Bounds on the spin states of a square-planar d⁵ complex

The cluster has seven orbitals and nine electrons, with model parameters in eV:
- ion A: orbitals xz, yz, xy, z² and x²−y² at ε = −17.6, with x²−y² raised by 1; U = 5, J = 0.8
- ligand L: orbitals z² and x²−y² at ε = 0; no interaction
Each atom has Σ εᵢnᵢ + U Σ nᵢ↑nᵢ↓, plus Kanamori's (U − 5J/2)nᵢnⱼ − 2J Sᵢ·Sⱼ + J(c†ᵢ↑c†ᵢ↓cⱼ↓cⱼ↑ + h.c.) for each pair of its orbitals. The hopping −t Σσ (c†ᵢσ cⱼσ + h.c.) has t = 1.2 for A(z²)–L(z²); t = 2.04 for A(x²−y²)–L(x²−y²). Ligand orbitals are named after the d orbitals whose symmetry they share.

E(S) is this finite model's lowest energy with total spin S, measured from −61 eV, the rounded minimum without hopping. Which spin is lowest, and how much of the Hilbert space does a proof need?

Bounds are rounded outwards (lower ones down, upper ones up, after a tiny safety margin that can shift even round values). Unless stated otherwise, differences and percentages come from the printed numbers, and those marked ≤ are rounded up.

Write n(s) for an atom with n electrons and spin s. The atomic multiplets used below are
- A: 5(5/2) at −61; 5(3/2) at −57.481; 5(1/2) at −55.081; 6(2) at −60 and −59; 6(1) at −57.4 and −56.8; 6(0) at −55.8; 7(3/2) at −56.4 and −55.4; 7(1/2) at −54 and −53
- L: 0 for any filling

Sort the states of spin S into classes by the multiplet on each atom. If a state's parts have lengths xₖ, then ⟨H⟩ ≥ Σ fₖxₖ² − 2Σ τₖₗxₖxₗ, where fₖ is class k's atomic energy and τₖₗ, for l < k, is the norm of the hopping between two classes. So this comparison matrix's lowest eigenvalue bounds E(S) from below. H also conserves the parity of the electron count in each of {A(z²), L(z²)}, {A(x²−y²), L(x²−y²)}, A(xz), A(yz) and A(xy), so each parity sector can have its own matrix, and E(S) is at least the least of their bounds. Numerically a lowest state lies in (even, even, even, even, odd) for S = 1/2, (odd, even, odd, odd, even) for S = 3/2 and (odd, odd, odd, odd, odd) for S = 5/2. There the matrix has 25 classes for S = 1/2, 12 classes for S = 3/2 and four classes for S = 5/2, of which the table lists the main ones.

class | A L | f | τ to earlier rows, S = 1/2 | τ to earlier rows, S = 3/2 | τ to earlier rows, S = 5/2 | x² at the bound, S = 5/2 | true weight
1 | 5(5/2) 4(0) | 0 | no such state | no such state | – | 0.566 | 0.566
2 | 6(2) 3(1/2) | 1 | no such state | – | 1.20 to 1 | 0.195 | 0.195
3 | 6(2) 3(1/2) | 2 | no such state | no such state | 2.04 to 1 | 0.202 | 0.202
4 | 5(3/2) 4(0) | 3.519 | no such state | 2.15 to 2 | no such state | – | –
5 | 6(1) 3(1/2) | 3.6 | – | 1.16 to 4 | no such state | – | –
6 | 6(1) 3(1/2) | 4.2 | – | 1.67 to 4 | no such state | – | –
7 | 7(3/2) 2(0) | 4.6 | no such state | 0.949 to 2, 1.36 to 5, 0.735 to 6 | no such state | – | –
8 | 7(3/2) 2(1) | 4.6 | 2.22 to 5, 1.13 to 6 | 0.735 to 2, 1.76 to 5, 0.949 to 6 | no such state | – | –
9 | 6(0) 3(1/2) | 5.2 | – | no such state | no such state | – | –
10 | 7(3/2) 2(0) | 5.6 | no such state | 2.28 to 2, 0.283 to 5, 1.77 to 6 | no such state | – | –
11 | 5(1/2) 4(0) | 5.919 | 1.16 to 5, 2.36 to 6, 0.670 to 9 | no such state | no such state | – | –
12 | 7(1/2) 2(0) | 7 | 1.36 to 5, 0.693 to 6, 1.36 to 9 | no such state | no such state | – | –
13 | 7(1/2) 2(1) | 7 | 0.785 to 5, 0.400 to 6, 2.36 to 9 | 1.57 to 5, 1.20 to 6 | no such state | – | –
14 | 7(1/2) 2(0) | 8 | 0.283 to 5, 2.50 to 6, 0.163 to 9 | no such state | no such state | – | –
the rest | … | … | … | … | … | 0.037 | 0.037

With their entries unrounded, the whole matrices' lowest eigenvalues are at least −1.0172, −1.9797 and −1.9248. Next, keep all states below a cut in f. Alone they give an upper bound. Keeping their coupling to the rest, whose own block is replaced by floors from its comparison matrix, gives a lower bound. For S = 5/2 the cuts keep 1, 11, 21, 21 and 21 of 21 states. The last row is a verified diagonalization, and the others took 1.4 s in all.

method | E(1/2) | E(3/2) | E(5/2)
classes by charge alone | ≥ −1.408 | ≥ −2.562 | ≥ −2.276
classes by multiplet | ≥ −2.866 | ≥ −3.530 | ≥ −1.971
classes by multiplet and parity | ≥ −1.018 | ≥ −1.980 | ≥ −1.925
cut at 1 eV | ≥ −1.018 | ≥ −1.980 | [−1.925, 0.001]
cut at 3 eV | ≥ −1.018 | [−1.980, 1.001] | [−1.925, −1.672]
cut at 6 eV | [−1.018, 0.944] | [−1.715, −1.510] | [−1.925, −1.924]
cut at 10 eV | [−0.483, 0.079] | [−1.713, −1.630] | [−1.925, −1.924]
cut at 16 eV | [−0.336, −0.318] | [−1.713, −1.712] | [−1.925, −1.924]
all states | [−0.3352, −0.3351] | [−1.7129, −1.7128] | [−1.9248, −1.9247]

For S = 5/2 the multiplet bound in the sector shown is tight to 10⁻⁶ eV before rounding. Finer classes needn't help: for S = 1/2 and 3/2, splitting the charge classes by multiplet lowers the bound. The ground state is a sextet, and the quartet is 211.8 to 212.0 meV higher. Given its upper bound, the rows down to the cut at 6 eV already exclude the other spins shown. Comparing the bounds by multiplet and parity with each other would wrongly favour S = 3/2.

With every hopping scaled, the bound by multiplet and parity and a numerical eigenvector give these brackets.

factor | E(1/2) | E(3/2) | E(5/2) | width/|E(5/2)|
0.25 | [3.154, 3.180] | [0.7817, 0.7856] | [−0.20021, −0.20020] | ≤0.01%
0.5 | [2.030, 2.202] | [0.140, 0.185] | [−0.66971, −0.66970] | ≤0.01%
1.5 | [−4.452, −3.170] | [−4.542, −3.993] | [−3.34819, −3.34818] | ≤0.01%
2 | [−8.036, −6.138] | [−7.252, −6.419] | [−4.84511, −4.84510] | ≤0.01%